The lowest band of a two-dimensional electron in a stepped magnetic field

H = −∂²/∂x² + (−i∂/∂y − A(x))² + V(x) acts in the continuum plane. The field B = A′ is 1 for x < 0, 0.5 for 0 < x < 2, 2 for 2 < x < 2.5 and 1 for x > 2.5, and A(0) = 0. V is −0.5 for 0 < x < 2, and otherwise 0. Enclose E, the bottom of the spectrum.

Bounds are rounded outwards (lower ones down, upper ones up), and the least values of G and the parabolas' minima are rounded down. Gaps come from the printed numbers.

Here A = x, ½x, 2x − 3 and x − 0.5 in turn. For ψ = e^(iky)f(x), the potential for f is (A − k)² + V, with lowest level E(k). The commutator of the two velocities gives H ≥ B + V ≥ 0. Keeping some kinetic energy, H ≥ −0.4375∂²/∂x² + 0.75B + V, a potential with steps 0.75, −0.125, 1.5 and 0.75 whose spectrum starts above 0.258.

From above, take f = 3 + 2x − x² on −1 < x < 3, and 0 elsewhere.
x | ∫f² | ∫f′² | ∫Af² | ∫A²f²
−1 to 0 | 53/15 | 28/3 | −29/30 | 43/105
0 to 2 | 406/15 | 8/3 | 203/15 | 914/105
2 to 2.5 | 1433/480 | 19/6 | 1353/320 | 6963/1120
2.5 to 3 | 263/480 | 37/6 | 747/640 | 11163/4480
The best k is ⟨A⟩ ≈ 0.5262, with energy 0.6250 + 0.5222 − 0.2769 − 0.3965 (the last from V), so E ≤ 0.474.

At k = 0.4, for any continuous F, expanding ∫(f′ + Ff)² ≥ 0 bounds E(k) by the least of G = F′ − F² + (A − 0.4)² + V.
x | F | G | least
below −0.5 | −0.78 + 0.8x | 0.3516 + 0.448x + 0.36x² | 0.212
−0.5 to −0.25 | −0.78 + 0.8x | 0.3516 + 0.448x + 0.36x² | 0.217
−0.25 to 0 | −0.8 + 0.72x | 0.24 + 0.352x + 0.4816x² | 0.182
0 to 0.25 | −0.8 + 1.16x | 0.18 + 1.456x − 1.0956x² | 0.180
0.25 to 0.5 | −0.73 + 0.88x | 0.0071 + 0.8848x − 0.5244x² | 0.195
0.5 to 0.75 | −0.67 + 0.76x | −0.0289 + 0.6184x − 0.3276x² | 0.198
0.75 to 1 | −0.64 + 0.72x | −0.0296 + 0.5216x − 0.2684x² | 0.210
1 to 1.25 | −0.64 + 0.72x | −0.0296 + 0.5216x − 0.2684x² | 0.203
1.25 to 1.5 | −0.69 + 0.76x | −0.0561 + 0.6488x − 0.3276x² | 0.180
1.5 to 1.75 | −0.93 + 0.92x | −0.2849 + 1.3112x − 0.5964x² | 0.183
1.75 to 2 | −1.77 + 1.4x | −2.0729 + 4.556x − 1.71x² | 0.199
2 to 2.25 | −0.81 + 0.92x | 11.8239 − 12.1096x + 3.1536x² | 0.219
2.25 to 2.5 | 0.56x | 12.12 − 13.6x + 3.6864x² | 0.182
above 2.5 | −1.1 + x | 0.6 + 0.4x | 1.600
So E(0.4) ≥ 0.180, against an uncertified estimate of 0.283. That is weaker than the commutator bound.

Outside −2.5 ≤ k ≤ 4.5, |A − k| ≥ 2.5 for 0 ≤ x ≤ 2.5. Any zero of A − k then has 2.5 magnetic lengths of uniform field on each side. Cut out with Neumann ends, that oscillator starts above 0.98|B|, and the potential is higher everywhere else, so E(k) ≥ 0.98. In between, E(k) − k² is a minimum of functions linear in k, so it's concave and lies above its chords. Fine step potentials bound E(k) at each node:
k | E(k) ≥ | parabola below E back to the last node (rounded) | its minimum
−2.5 | 0.999 | – | –
−1.5 | 0.977 | k² + 3.9780k + 4.6940 | 0.737 at −1.99
−0.7 | 0.751 | k² + 1.9175k + 1.6033 | 0.684 at −0.96
0 | 0.371 | k² + 0.1571k + 0.3710 | 0.364 at −0.08
0.2 | 0.308 | k² − 0.5150k + 0.3710 | 0.308 at 0.2
0.39 | 0.283 | k² − 0.7216k + 0.4123 | 0.282 at 0.36
0.5 | 0.285 | k² − 0.8718k + 0.4709 | 0.280 at 0.44
0.6 | 0.298 | k² − 0.9700k + 0.5200 | 0.285 at 0.5
1 | 0.450 | k² − 1.2200k + 0.6700 | 0.297 at 0.61
1.7 | 0.925 | k² − 2.0214k + 1.4714 | 0.449 at 1.01
2.7 | 1.072 | k² − 4.2530k + 5.2651 | 0.743 at 2.13
3.6 | 1.008 | k² − 6.3711k + 10.9840 | 0.836 at 3.19
4.5 | 1.000 | k² − 8.1089k + 17.2400 | 0.801 at 4.05
The weakest stretch, 0.39 to 0.5, gives E ≥ 0.280.

Finite elements at k = 0.425 give E ≤ 0.282589. Adding nodes where the bound is weakest, with each E(k) bounded to five places:
nodes | weakest k | lower | gap/max abs(B) | seconds
2 | 1.00 | −12 | 6.1 | 0.9
4 | 2.67 | −2.4 | 1.3 | 1
7 | −1.53 | 0.06 | 0.11 | 2
11 | 0.39 | 0.2729 | 0.0048 | 4
16 | 0.42 | 0.28240 | 9.5e-5 | 5
17 | 0.42 | 0.282535 | 2.7e-5 | 5
With 17 nodes, the parabolas stay above the unrounded upper bound outside [0.39, 0.44], so any minimizing k lies there.

At k = 0.425, ⟨x⟩ ≈ 0.85, ⟨(A − k)²⟩ ≈ 0.230 and E″ ≈ 1.0, and the regions hold 0.1265, 0.8162, 0.0473 and 0.0100 of the state (uncertified). The band dips at least 0.717 below the bulk Landau level 1.